One electron in C₂Li₂¹⁷⁺, with neighbouring nuclei 0.5 bohr apart

Nuclei of charges 6, 6, 3 and 3 are fixed in order round a rectangle whose first side is 0.5 bohr and whose second is 4/3 as long. In atomic units and in the continuum, an electron has h = −∇²/2 − Σ Zₖ/rₖ. Bound its lowest level E.

Final and intermediate bounds are rounded outwards (lower ones down, upper ones up), with their coefficients rounded in the safe direction and distances between nuclei down. Gaps come from the printed bounds.

1. The united atom. With kinetic shares 1/3, 1/3, 1/6, 1/6, h is an average of atoms of charge 18, so E ≥ −18²/2 = −162.

2. One function on each nucleus. With K = (κ² − ∇²)/2, each 1/rₖ is K/κ on e^(−κrₖ) and at most K/(2κ) on its K-orthogonal complement (Coulomb Sturmians). In K's inner product their normalized overlap is S = (1 + κd)e^(−κd) at distance d. So h's nth level is at least −κ²/2 if Σ Zₖ + λₙ ≤ 2κ, where λₙ is the nth largest eigenvalue of SₖₗZₗ.
At κ = 12.1, S is at most 0.0167 (d = 0.5), 0.0029 (d = 0.5·4/3) and 0.0005 (d = 0.5·5/3), and λ₁ is at most the largest row sum with the weights 1, 1, 0.01, 0.01:
nuclei 1 and 2: 6 + 6·0.0167 + 0.03·0.0029 + 0.03·0.0005 ≤ 6.101
nuclei 3 and 4: 3 + (0.03·0.0167 + 6·0.0029 + 6·0.0005)/0.01 ≤ 5.091
As 18 + 6.101 ≤ 2·12.1, E ≥ −12.1²/2 ≥ −73.21.

3. A ball around each nucleus. For any vector field F, −∇² ≥ div F − F². Take F outward, of size Z(1 − x²) with x = r/a, in disjoint balls of radius a, and zero outside. In a ball that leaves the potential −W, with W ≤ Z²(1 − x²)²/2 + 2Zx/a + Σ Zₖ/(dₖ − ax), summed over the other nuclei at distances dₖ. That sum is convex, so it lies below its chord. The resulting quartic is convex for x ≥ 0.6, and below that x² − x⁴/2 ≥ 0.82x². Outside the balls the attraction is harmonic, so it peaks on a surface, where it's below W. Hence E ≥ −max W.
Nuclei 1 and 2, a = 0.25: the chord runs from 6/0.5 + 3/0.6666 + 3/0.8333 ≤ 20.11 to 6/0.25 + 3/0.4166 + 3/0.5833 ≤ 36.35, so
W ≤ 38.11 + 64.24x − 36x² + 18x⁴ ≤ max(38.11 + 0.6·64.24 − 0.36·29.52, 84.35) = 84.35.
Nuclei 3 and 4, a = 0.25: the chord runs from 3/0.5 + 6/0.6666 + 6/0.8333 ≤ 22.21 to 3/0.25 + 6/0.4166 + 6/0.5833 ≤ 36.69, so
W ≤ 26.71 + 38.48x − 9x² + 9x⁴/2 ≤ max(26.71 + 0.6·38.48 − 0.36·7.38, 60.69) = 60.69.
So E ≥ −84.35.

4. A trial state. Put e^(−s) at nucleus 1, with s = 6r. Its kinetic energy is (1/2)·6², and its potential is 6·v(s), with v = 1/s − (1/s + 1)e^(−2s).
Charge 6 at the centre: v = 1.
Charge 6 at distance 0.5: s = 3 and v ≥ 0.33002.
Charge 3 at distance 0.5·4/3: s = 4 and v ≥ 0.24958.
Charge 3 at distance 0.5·5/3: s = 5 and v ≥ 0.19994.
So E ≤ (1/2)·6² − 6·(6 + 6·0.33002 + 3·0.24958 + 3·0.19994) ≤ −37.97.

Result: −73.21 ≤ E ≤ −37.97. Relative to the trial state's total binding, 37.97, the gaps are 327% (united atom), 92.8% (Sturmians) and 122% (balls). A Gaussian basis gives −41.21 (uncertified), 32 above the lower bound and 3.24 below the upper. The nuclei repel by 45/0.5 + 36/(0.5·4/3) + 36/(0.5·5/3) = 187.2, so the total is at least 113.99, above the −18 of separated nuclei.

Second case. Nuclei of charges 6, 6, 3 and 3 are fixed in order round a rectangle whose first side is 2 bohr and whose second is 4/3 as long.

1. The united atom. As in the last case.

2. A ball around each nucleus.
Nuclei 1 and 2, a = 1: the chord runs from 6/2 + 3/2.666 + 3/3.333 ≤ 5.026 to 6 + 3/1.666 + 3/2.333 ≤ 9.087, so
W ≤ 23.026 + 16.07x − 36x² + 18x⁴ ≤ max(23.026 + 16.07²/(4·29.52), 21.096) ≤ 25.22.
Nuclei 3 and 4, a = 1: the chord runs from 3/2 + 6/2.666 + 6/3.333 ≤ 5.551 to 3 + 6/1.666 + 6/2.333 ≤ 9.174, so
W ≤ 10.051 + 9.623x − 9x² + 9x⁴/2 ≤ max(10.051 + 0.6·9.623 − 0.36·7.38, 15.174) ≤ 15.18.
So E ≥ −25.22.

3. A trial state. Put e^(−s) at nucleus 1, with s = 6r. Its kinetic energy is (1/2)·6², and its potential is 6·v(s), with v = 1/s − (1/s + 1)e^(−2s).
Charge 6 at the centre: v = 1.
Charge 6 at distance 2: s = 12 and v ≥ 0.083333.
Charge 3 at distance 2·4/3: s = 16 and v ≥ 0.062499.
Charge 3 at distance 2·5/3: s = 20 and v ≥ 0.049999.
So E ≤ (1/2)·6² − 6·(6 + 6·0.083333 + 3·0.062499 + 3·0.049999) ≤ −23.02.

Result: −25.22 ≤ E ≤ −23.02. Relative to the trial state's total binding, 23.02, the gaps are 604% (united atom) and 9.6% (balls). The nuclei repel by 45/2 + 36/(2·4/3) + 36/(2·5/3) = 46.8, so the total is at least 21.58, above the −18 of separated nuclei.

Third case. Nuclei of charges 6, 6, 3 and 3 are fixed in order round a rectangle whose first side is 3 bohr and whose second is 4/3 as long.

1. The united atom. As in the last case.

2. A ball around each nucleus.
Nuclei 1 and 2, a = 1.5: the chord runs from 6/3 + 3/4 + 3/5 = 3.35 to 6/1.5 + 3/2.5 + 3/3.5 ≤ 6.058, so
W ≤ 21.35 + 10.71x − 36x² + 18x⁴ ≤ max(21.35 + 10.71²/(4·29.52), 14.06) ≤ 22.33.
Nuclei 3 and 4, a = 1.5: the chord runs from 3/3 + 6/4 + 6/5 = 3.7 to 3/1.5 + 6/2.5 + 6/3.5 ≤ 6.115, so
W ≤ 8.2 + 6.415x − 9x² + 9x⁴/2 ≤ max(8.2 + 6.415²/(4·7.38), 10.115) ≤ 10.12.
So E ≥ −22.33.

3. A trial state. Put e^(−s) at nucleus 1, with s = 6r. Its kinetic energy is (1/2)·6², and its potential is 6·v(s), with v = 1/s − (1/s + 1)e^(−2s).
Charge 6 at the centre: v = 1.
Charge 6 at distance 3: s = 18 and v ≥ 0.055555.
Charge 3 at distance 4: s = 24 and v ≥ 0.041666.
Charge 3 at distance 5: s = 30 and v ≥ 0.033333.
So E ≤ (1/2)·6² − 6·(6 + 6·0.055555 + 3·0.041666 + 3·0.033333) ≤ −21.34.

Result: −22.33 ≤ E ≤ −21.34. Relative to the trial state's total binding, 21.34, the gaps are 659% (united atom) and 4.6% (balls). The nuclei repel by 45/3 + 36/4 + 36/5 = 31.2, so the total is at least 8.87, above the −18 of separated nuclei.